XY tree of six spins with a mode that stretches one bond and shortens another

With Pauli matrices X, Y, Z, and no cut-off on the quanta, whose energy is the unit,
H = h + a†a + gV(a + a†), g = 0.4,
h = 0.25(X₁X₂ + Y₁Y₂ + X₂X₃ + Y₂Y₃ + X₃X₄ + Y₃Y₄ + X₃X₅ + Y₃Y₅ + X₃X₆ + Y₃Y₆),
V = −X₂X₃ − Y₂Y₃ + X₃X₅ + Y₃Y₅.
Enclose the lowest energy E.

Bounds are rounded outwards (lower ones down, upper ones up). Gaps come from the printed numbers.

h has the lowest level −1.613. With |A|² = A†A, dropping |a + gV|² leaves h − 0.16V² ≥ −2.382, where
V² = 4 − 2(Z₂Z₃ + X₂X₅ + Y₂Y₅ + Z₃Z₅).
The bound ignores the commutators
C = [h, V] = −0.5i(X₁Z₂Y₃ − Y₁Z₂X₃ − X₂Z₃Y₄ + Y₂Z₃X₄ − X₂Z₃Y₆ + Y₂Z₃X₆ − Z₃X₄Y₅ + Z₃Y₄X₅ + Z₃X₅Y₆ − Z₃Y₅X₆) + i(X₂Z₃Y₅ − Y₂Z₃X₅),
D = [V, C] = −X₁X₂ − Y₁Y₂ − 2(X₂X₃ + Y₂Y₃ + X₃X₄ + Y₃Y₄ + X₃X₅ + Y₃Y₅ + X₃X₆ + Y₃Y₆) + X₁Z₂Z₃X₅ + Y₁Z₂Z₃Y₅ − X₂X₃Y₄Y₅ − X₂Y₃X₄Y₅ − Y₂X₃Y₄X₅ − Y₂Y₃X₄X₅ − X₂X₃Y₅Y₆ − X₂Y₃Y₅X₆ − Y₂X₃X₅Y₆ − Y₂Y₃X₅X₆ + 2(X₂Y₃Y₄X₅ + Y₂X₃X₄Y₅ + X₂Y₃X₅Y₆ + Y₂X₃Y₅X₆),
C†C = 4.5 − 0.5(Z₁Z₃ + Z₂Z₄ + Z₂Z₆ + Z₄Z₅ + Z₅Z₆) + X₂X₄ + Y₂Y₄ − X₂X₅ − Y₂Y₅ + X₂X₆ + Y₂Y₆ + X₄X₅ + Y₄Y₅ + X₄X₆ + Y₄Y₆ + X₅X₆ + Y₅Y₆ − 2Z₂Z₅ + 0.5(X₁X₂X₃X₄ + X₁Y₂X₃Y₄ + Y₁X₂Y₃X₄ + Y₁Y₂Y₃Y₄ + X₁X₂X₃X₆ + X₁Y₂X₃Y₆ + Y₁X₂Y₃X₆ + Y₁Y₂Y₃Y₆ + X₂X₄Y₅Y₆ + X₂Y₄Y₅X₆ + Y₂X₄X₅Y₆ + Y₂Y₄X₅X₆) + X₁X₂X₃X₅ + X₁Y₂X₃Y₅ + Y₁X₂Y₃X₅ + Y₁Y₂Y₃Y₅ − X₂Y₄X₅Y₆ − Y₂X₄Y₅X₆.

Eigenstates have ⟨[H, Va]⟩ = ⟨(C − V)a − gV²⟩ = 0. Adding cg times this and its adjoint turns the square into |a + g(1 − c)V − gcC|², and leaves h − g²[(1 + c²)V² − c(1 − c)D + c²C†C]. Its lowest level, a lower bound on E for any c, is at least −2.301 at c = 0.05, −2.250 at 0.1, −2.229 at 0.15, −2.235 at 0.2 and −2.265 at 0.25 (near the best of eleven values tried, 20 ms in all). For c = 0.15 the operator is
h − 0.1636V² + 0.0204D − 0.0036C†C.

The adiabatic bound works with the coordinate q = (a + a†)/2 instead. The zero-point energy of an oscillator of frequency κ gives a†a ≥ (1 − κ²)q² − (1 − κ)/2, and what is left can be minimized at each q. The lowest level of h + 0.8qV is concave in q, so it lies above its chords, and its slope is at most 2.32 in size. At q = −1.4, −1.2, …, 1.4 it is at least −3.868, −3.432, −3.001, −2.577, −2.165, −1.772, −1.587, −1.613, −1.742, −1.987, −2.318, −2.697, −3.101, −3.519, −3.945. With κ = 0.2 the worst piece is −1.011 − 2.09q + 0.96q² − 0.4, at q ≈ 1.089, so E ≥ −2.549. A finer and wider grid gives −2.547 at κ = 0.2, and a coherent state at q = 1.05 gives E ≤ −2.101.

Ritz gives −1.865 with 1 quantum, −2.019 with 2, −2.132 with 4 and −2.147484 with 8. From below, E ≥ x if every 64×64 pivot Fₙ = h + n − x − (n + 1)g²VFₙ₊₁⁻¹V is positive, where a completed square shows Fₙ ≥ n/2 for large n. With that and Ritz at 19 quanta, E is in [−2.1475057, −2.1475056] (0.1 s). Relative to the shift from h's level (≈ 0.535) the gaps are 44% (square), 15% (commutator) and 75% (adiabatic).

uncertified means | h | V² | D | C†C
lowest level at c = 0 | −1.39 | 6.22 | 12.06 | 10.90
at c = 0.15 | −1.29 | 6.55 | 8.32 | 9.74
Ritz state, with ⟨a†a⟩ ≈ 0.93 | −1.13 | 6.93 | 6.06 | 10.35

As g varies, with the lower bounds on the left:
g | square | commutator (c) | adiabatic (κ) | E | coherent state
0.1 | −1.647 | −1.635 (0.2) | −1.683 (0.9) | [−1.627, −1.626] | −1.615
0.2 | −1.760 | −1.709 (0.2) | −1.818 (0.7) | [−1.678, −1.677] | −1.625
0.3 | −1.987 | −1.875 (0.2) | −2.081 (0.4) | [−1.808, −1.807] | −1.702
0.4 | −2.382 | −2.229 (0.15) | −2.547 (0.2) | [−2.148, −2.147] | −2.101
0.6 | −3.801 | −3.640 (0.1) | −4.057 (0.1) | [−3.588, −3.587] | −3.577
0.8 | −5.979 | −5.799 (0.05) | −6.256 (0.05) | [−5.771, −5.770] | −5.765